Lower bounds from spin-reflection positivity for the Heawood graph in the attractive Hubbard model

The 14 sites have one orbital each, and the 21 bonds are 1–2–…–14, 1–6, 1–14, 2–11, 3–8, 4–13, 5–10, 7–12 and 9–14. The Hamiltonian is H = −t Σ hᵢⱼ + U Σ nᵢ↑nᵢ↓, where hᵢⱼ = Σσ (c†ᵢσ cⱼσ + h.c.) hops along a bond. Here t = 1 and U = −6, so energies are in units of t.

E(N) is the lowest energy of this finite lattice model with N electrons. We certify E(4) and its even neighbours.

Bounds are rounded outwards (lower ones down, upper ones up), unless marked ≈. Differences and percentages come from the printed numbers, and errors marked < are rounded up.

Every multiplet of 4 electrons has a state with two of each spin. Its amplitudes form a 91×91 matrix W, indexed by the up and down occupations a and b. H acts as L(W) = TW + WT + D∘W, where T is the one-body operator for two spinless fermions, ∘ multiplies entries and D(a, b) = −6a·b. So D is minus a Gram matrix.

Replacing a Hermitian W by |W| can't raise that term and changes no other, so some lowest state has W₀ ⪰ 0 (Lieb). If W ≻ 0 and L(W) ⪰ eW, then E(4) tr(W₀W) = tr(W₀L(W)) ≥ e tr(W₀W). This matrix form of Barta's bound needs only 91×91 factorizations for 8,281 amplitudes. The one-electron levels are ±3 and ±1.414 (six times). W = 1 has L(W) = 2T − 12, so the lowest two give e ≈ 2×(−4.414) − 12 = −20.828. The best determinant found gives −14.06182 and a converged Lanczos vector −15.44572. Errors below are measured from the latter, as shares of the correlation energy between the two, 1.38390.

The matrix exp(−βT) is a number-projected BCS state, and multiplying its entries by exp(−gD), a Gutzwiller factor, keeps it positive. With tr W² = 1 and δ = 10⁻⁷ added to the diagonal, the largest e and the Rayleigh quotient bracket E(4) (a dash is below −100):

β | g = 0 | g = 0.05 | g = 0.1 | g = 0.2 | g = 0.3
0.15 | [−17.8, −14.46] | [−18.4, −13.9] | [−19.0, −13.5] | [−19.7, −12.9] | [−20.2, −12.5]
0.3 | [−18.5, −15.24] | [−16.8, −15.03] | [−17.6, −14.59] | [−18.8, −13.6] | [−19.6, −12.9]
0.4 | [−30, −15.19] | [−16.07, −15.29] | [−16.9, −15.00] | [−18.2, −14.0] | [−19.2, −13.2]
0.7 | [–, −14.3] | [−25.3, −15.18] | [−15.77, −15.415] | [−17.1, −14.75] | [−18.4, −13.7]
1.5 | [–, −13.1] | [−39, −14.3] | [−24.3, −15.06] | [−17.5, −15.12] | [−17.5, −14.2]
3 | [–, −12.7] | [−47, −13.9] | [−27, −14.73] | [−18.9, −15.05] | [−18.1, −14.3]

The best lower bound here, at β = 0.7 and g = 0.1, errs by 23%, and the best upper bound, at the same point, by 2.2%. Lanczos vectors grown from W = 1 needn't be positive, so δ is tuned for their lower bounds.

steps | least eigenvalue of W | δ | E(4) ≥ | error | E(4) ≤ | error
4 | 0.02 | 0.03 | −16.17 | 52% | −15.343 | 7.4%
8 | 0.02 | 0.003 | −15.528 | 5.9% | −15.44509 | 0.046%
12 | 0.02 | 10⁻⁴ | −15.4480 | 0.16% | −15.44572 | <0.0008%

After 21 Lanczos steps, W's eigenvalues begin 0.302, 0.302, 0.302, 0.302 and 0.302. With δ = 10⁻⁷ it proves −15.44573 ≤ E(4) ≤ −15.44572, in 0.01 s. Other sectors go the same way.

N | size of W | free electrons | E(N) ≥ | E(N) ≤ | E(N) − E(N − 2)
2 | 14 | −6.000 | −7.9129 | −7.9128 | –
4 | 91 | −8.828 | −15.4458 | −15.4457 | [−7.5330, −7.5328]
6 | 364 | −11.656 | −22.8030 | −22.8029 | [−7.3573, −7.3571]
8 | 1001 | −14.484 | −30.0002 | −30.0001 | [−7.1973, −7.1971]

So at N = 4 the next pair costs 0.1755 to 0.1759 more than the last, against 0.000 for free electrons.